A donor in a flat parabolic wire and a perpendicular magnetic field

The confinement has ω_x = 1, and B = 1 lies along z. In effective atomic units and without spin, H = ½(p + A)² + ½x² − 1/r, with A = (0, x). Enclose E, the second level with even parity under (x, y) → (−x, −y), in the 2D continuum.

Bounds, including intermediate ones, are rounded outwards (lower ones down, upper ones up). Gaps and percentages come from the printed numbers.

Expanded, H = H₀ − 1/r with H₀ = ½p² + x² + x p_y. Its normal modes have Ω⁴ − 2Ω² = 0, or Ω = 0 and 1.4142. So its spectrum in the sector starts at E₀ ≈ 0.7071.

Giving 0.245p² to the attraction puts its level n = 3/2 at −(2/9)/0.49. Then H₀ − 0.245p² has Ω⁴ − 1.02Ω² = 0, or Ω = 0 and 1.00995, so it's at least 0.5049. Together, E ≥ 0.0513.

To prove E ≥ ε, show that H − ε has at most one negative eigenvalue. For a share t of the kinetic energy, write H − ε = [t(p² + λ²)/2 − 1/r] + W. The bracket is diagonal in the Sturmians, which are Coulomb functions with the common exponent λ and ⟨1/r⟩ = 1. Its entries are tλn − 1, with n = radial nodes + |m| + ½, so only the first few are negative. If W ≥ 0, then W ≥ WP(PWP)⁻¹PW for any projector P (Aronszajn), and with P on a few Sturmians that leaves a finite matrix. For one function φ, with w = ⟨s, Wφ⟩ on each Sturmian s, the determinant changes sign, so that one negative eigenvalue is lifted, if ⟨φ, Wφ⟩ + Σw²/(tλn − 1) < 0. Sturmians left out of a table have w = 0.

Take t = 0.24, λ = 2 and ε = 0.1. Then H₀ − 0.12p² has Ω⁴ − 1.52Ω² = 0, or Ω = 0 and 1.23288, so it's at least 0.61644. That is at least ε + tλ²/2 = 0.58, so W ≥ 0. For the single Sturmian φ with n, m = 3/2, 0,
  Wφ = [2.28/r − 2.1 + x² + x p_y]φ.
The table has each operator's element between s and φ at λ = 1. By scaling, w is their sum with the weights −2.1/2 = −1.05, 1/2³ = 0.125 and 1/2 = 0.5, plus 2.28 for s = φ.
s (n, m) | overlap | x² | x p_y | w | tλn − 1 | w²/(tλn − 1)
1/2, 0 | −1/2 | −9/8 | 0 | 0.38438 | −0.76 | −0.19441
3/2, 0 | 3/2 | 39/8 | 0 | 1.3144 | −0.28 | −6.1702
5/2, 0 | −1 | −63/8 | 0 | 0.065625 | 0.2 | 0.021533
5/2, 2 | 0 | −25√6/16 | −√6/4 | −0.78460 | 0.2 | 3.0780
5/2, −2 | 0 | −25√6/16 | √6/4 | −0.17223 | 0.2 | 0.14832
7/2, 0 | 0 | 45/8 | 0 | 0.70313 | 0.68 | 0.72705
7/2, 2 | 0 | 11√30/16 | √30/8 | 0.81303 | 0.68 | 0.97208
7/2, −2 | 0 | 11√30/16 | −√30/8 | 0.12837 | 0.68 | 0.024234
9/2, 0 | 0 | −3/2 | 0 | −0.18750 | 1.16 | 0.030307
9/2, 2 | 0 | −3√10/8 | 0 | −0.14823 | 1.16 | 0.018941
9/2, −2 | 0 | −3√10/8 | 0 | −0.14823 | 1.16 | 0.018941
The last column and ⟨φ, Wφ⟩ = 1.3144 add up to −0.011 < 0. That lifts one of the two negative eigenvalues, so E ≥ 0.1.

Now P takes all Sturmians with n ≤ N. The upper bound is Rayleigh–Ritz's in the same shells, with its own λ, and both are checked in interval arithmetic.
N | functions | λ | t | lower | upper | gap/binding | seconds, given λ
3/2 | 2 | 1.6 | 0.27 | 0.25 | 2.0 | 5.8 | 0.01
5/2 | 5 | 1.3 | 0.32 | 0.312 | 0.80 | 1.6 | 0.02
9/2 | 13 | 1.5 | 0.235 | 0.353 | 0.54 | 0.62 | 0.02
13/2 | 25 | 2 | 0.141 | 0.373 | 0.448 | 0.25 | 0.02
19/2 | 50 | 2 | 0.133 | 0.392 | 0.422 | 0.099 | 0.03
27/2 | 98 | 2.5 | 0.088 | 0.3996 | 0.4082 | 0.029 | 0.03
39/2 | 200 | 3 | 0.062 | 0.4044 | 0.40575 | 0.0045 | 0.1
55/2 | 392 | 3 | 0.062 | 0.405503 | 0.4055747 | 2.4e-4 | 0.3
73/2 | 685 | 4 | 0.036 | 0.4055685 | 0.4055701 | 5.3e-6 | 1
With E₀ ≈ 0.70710678, the binding energy obeys 0.3015366 ≤ E₀ − E ≤ 0.3015383, and relative gaps use its lower end. The earlier lower bounds fall short of the best upper one by 117% (shared kinetic energy) and 101% (one-function projection).

Keeping only the lowest angular momenta, at N = 39/2 and the same λ, with t searched afresh:
max abs(m) | its weight in ψ at N = 73/2 (uncertified) | lower | upper
0 | 0.3791 | 0.02 | 1.6
2 | 0.4966 | 0.323 | 0.62
4 | 0.0881 | 0.376 | 0.492
6 | 0.0250 | 0.386 | 0.442
8 | 0.0076 | 0.391 | 0.421

The best Ritz function's moments (uncertified) are ⟨1/r⟩ ≈ 0.493, ⟨x²⟩ ≈ 0.434, ⟨y²⟩ ≈ 7.50 and ⟨L_z⟩ ≈ 0.00359.

Other levels, bounded the same way:
sector | level | lower | upper | level − E ≥ | ≤
odd m | 1 | 0.16987 | 0.16989 | −0.23571 | −0.23567
even m | 1 | −1.87623 | −1.87619 | −2.28181 | −2.28175

Varying B:
B | E₀ | binding at least | at most
0.35 | 0.5297 | 0.23859 | 0.23866
0.7 | 0.6103 | 0.26572 | 0.26580
1 | 0.7071 | 0.30153 | 0.30154
1.4 | 0.8602 | 0.36128 | 0.36186